Choosing moments to bound the energy of a ring of 14 sites in the Hubbard model

The 14 sites have one orbital each, and the 14 bonds are 1–2–…–14 and 1–14. The Hamiltonian is H = −t Σ hᵢⱼ + U Σ nᵢ↑nᵢ↓, where hᵢⱼ = Σσ (c†ᵢσ cⱼσ + h.c.) hops along a bond. Here t = 1 and U = 12, so energies are in units of t.

E₀ is the lowest energy of this finite lattice model with 14 electrons. Which of nine families of constraints raise a lower bound on it most cheaply?

Bounds are rounded outwards (lower ones down, upper ones up), and in the table of candidates, shares between 1.5% and 2% are rounded down. Unless stated otherwise, gaps and percentages come from the printed numbers.

The one-electron levels are ±2, ±1.802 (twice), ±1.247 (twice) and ±0.445 (twice), so 14 free electrons close a shell below a gap of 0.890, at a total of −17.98. With the interaction, the best determinant found, which breaks spin symmetry with |n↑ − n↓| up to 0.97, gives E₀ ≤ −2.317, and a matrix-product state of bond dimension 200 gives E₀ ≤ −3.170. Their difference, 0.853, serves as the correlation energy.

A ground state makes the matrix ⟨A†B⟩ positive semidefinite for A, B in any list of operators, and has ⟨A†(Σnᵢ − 14)⟩ = 0, so the least ⟨H⟩ under these conditions is a lower bound. The first list has 1, cᵢσ, nᵢ, nᵢ↑nᵢ↓, cᵢ↑cᵢ↓, the spins Sᵢ and their adjoints. Averaging over spin rotations, particle–hole conjugation and the 28 permutations of the sites that preserve H leaves 33 unknown moments, and the bound is −17.976, which up to rounding is no better than dropping the interaction. No state has the optimal moments found. They make site 1 empty, single and double with probabilities p₀ = 0.000, p₁ = 1.000 and p₂ = 0.000, for which Cauchy–Schwarz limits √(⟨h₁₂⟩² + ⟨h₁,₁₄⟩²) to √(8p₁)(√p₀ + √p₂) = 0.00, yet they have √(1.284² + 1.284²) = 1.82.

At site 1 the equations of motion are
  [c₁↑, H] = −c₂↑ − c₁₄↑ + 12n₁↓c₁↑,
  [n₁↓c₁↑, H] = 12n₁↓c₁↑ − (n₁↓c₂↑ − S⁻₁c₂↓ + c†₂↓c₁↑c₁↓) − (n₁↓c₁₄↑ − S⁻₁c₁₄↓ + c†₁₄↓c₁↑c₁↓).
They suggest some of these nine candidates, each taken together with adjoints, spin-rotated images and i ↔ j:
- Hubbard operators: nᵢ↓cᵢ↑ on the 14 sites
- bond hops: c†ᵢσ cⱼσ′ on the 14 bonds
- spin-dressed electrons: Sᶻᵢcⱼ↑ + S⁻ᵢcⱼ↓ on the 14 bonds
- pair-dressed holes: c†ⱼ↓cᵢ↑cᵢ↓ on the 14 bonds
- electron triples: cᵢ↑cᵢ↓cⱼ↑ on the 14 bonds
- distant spin dressings: Sᶻᵢcₖ↑ + S⁻ᵢcₖ↓ on the 14 pairs i, k two bonds apart
- distant pairs: cᵢσ cₖσ′ on the 14 pairs i, k two bonds apart
- four-site density matrices: ρ ⪰ 0 on the 14 connected sets of four
- stationarity conditions: ⟨[H, A†B]⟩ = 0, true of any eigenstate, for A and B of the form cᵢ↑ or nᵢ↓cᵢ↑

Each round tries every candidate left. The table gives the share of the remaining gap that it closes, and in brackets the moments that it adds. Of those that close at least 2% and a third of the round's largest share, the best per added moment is kept. A row ends when its family is kept. We stop after six rounds. Figures for sets whose bounds aren't printed use unrounded values.

candidate | round 1 | round 2 | round 3 | round 4 | round 5 | round 6
Hubbard operators | 92% (7)
bond hops | 90% (33) | 0% (33) | 12% (32) | 1% (29) | 1% (28) | 7% (24)
spin-dressed electrons | 0% (17) | 52% (22)
pair-dressed holes | 72% (16) | 3% (22) | 1% (34) | 3% (32) | 1.6% (42) | 2% (34)
electron triples | 0% (12) | 0% (11) | 0% (11) | 0.3% (11) | 0% (11) | 0% (7)
distant spin dressings | 0% (17) | 14% (23) | 46% (35) | 14% (34)
distant pairs | 0% (22) | 0% (21) | 38% (21)
four-site density matrices | 98% (247) | 77% (244) | 61% (237) | 37% (233) | 40% (225)
stationarity conditions | 0% (4) | 0% (4) | 0% (4) | 0% (4) | 0% (4) | 0% (3)

round | added | moments | largest block | seconds for the kept set | E₀ ≥ | gap/correlation energy
1 | Hubbard operators | 40 | 8 | 0.05 | −4.337 | 137%
2 | spin-dressed electrons | 62 | 15 | 0.07 | −3.730 | 66%
3 | distant pairs | 83 | 15 | 0.1 | −3.520 | 41%
4 | distant spin dressings | 117 | 22 | 0.08 | −3.471 | 35%
5 | four-site density matrices | 342 | 22 | 0.4 | −3.350 | 21%
6 | bond hops | 366 | 22 | 0.4 | −3.337 | 20%

The spin-dressed electrons work together with the Hubbard operators: they raise the bound by under 0.001 in round 1, but by 0.607 in round 2. Once the Hubbard operators are in, the gain from four-site density matrices falls from 14.490 to 0.903. Leaving one family out of the final set multiplies its gap by 1.29 (Hubbard operators), 1.24 (spin-dressed electrons), 1.00 (distant pairs), 1.18 (distant spin dressings), 1.79 (four-site density matrices) and 1.08 (bond hops).

Here are some uncertified moments of the optima found, beside the symmetry-averaged trial state's. Spin correlations are left out where the energy needn't fix them yet.

moment | round 1 | round 2 | round 6 | trial state
⟨n₁↑n₁↓⟩ | 0.022 | 0.020 | 0.019 | 0.018
⟨h₁₂⟩ | 0.579 | 0.510 | 0.465 | 0.441
⟨S₁·S₂⟩ | – | −0.531 | −0.457 | −0.426

The mean occupations per one-electron orbital, each rounded on its own, are:

level | round 1 | round 2 | round 6 | trial state
−2.000 | 1.555 | 1.478 | 1.438 | 1.425
−1.802 | 1.515 | 1.448 | 1.401 | 1.393
−1.247 | 1.384 | 1.348 | 1.325 | 1.291
−0.445 | 1.147 | 1.153 | 1.138 | 1.111
0.445 | 0.853 | 0.847 | 0.862 | 0.889
1.247 | 0.616 | 0.652 | 0.675 | 0.709
1.802 | 0.485 | 0.552 | 0.599 | 0.607
2.000 | 0.445 | 0.522 | 0.562 | 0.575

With the multipliers checked in interval arithmetic, the families kept give −3.337 ≤ E₀ ≤ −3.170. For other values of U, here is the bracket with the first list and Hubbard operators, and the share of it that one more family closes.

U | −8 | −2 | 1 | 2 | 4 | 8 | 16
E₀ ≤ | −60.612 | −25.944 | −14.703 | −11.944 | −8.083 | −4.612 | −2.404
E₀ ≥ | −62.049 | −26.655 | −14.937 | −12.655 | −9.488 | −6.049 | −3.352
bond hops | 0% | 0% | 0% | 0% | 0% | 0% | 0%
spin-dressed electrons | 10% | 17% | 42% | 48% | 48% | 50% | 53%
pair-dressed holes | 14% | 9% | 7% | 7% | 7% | 5% | 2%
electron triples | 0% | 0% | 0% | 0% | 0% | 0% | 0%
distant spin dressings | 3% | 20% | 33% | 30% | 26% | 20% | 10%
distant pairs | 0% | 0% | 0% | 0% | 0% | 0% | 0%
four-site density matrices | 72% | 45% | 27% | 45% | 58% | 72% | 80%
stationarity conditions | 0% | 0% | 0% | 0% | 0% | 0% | 0%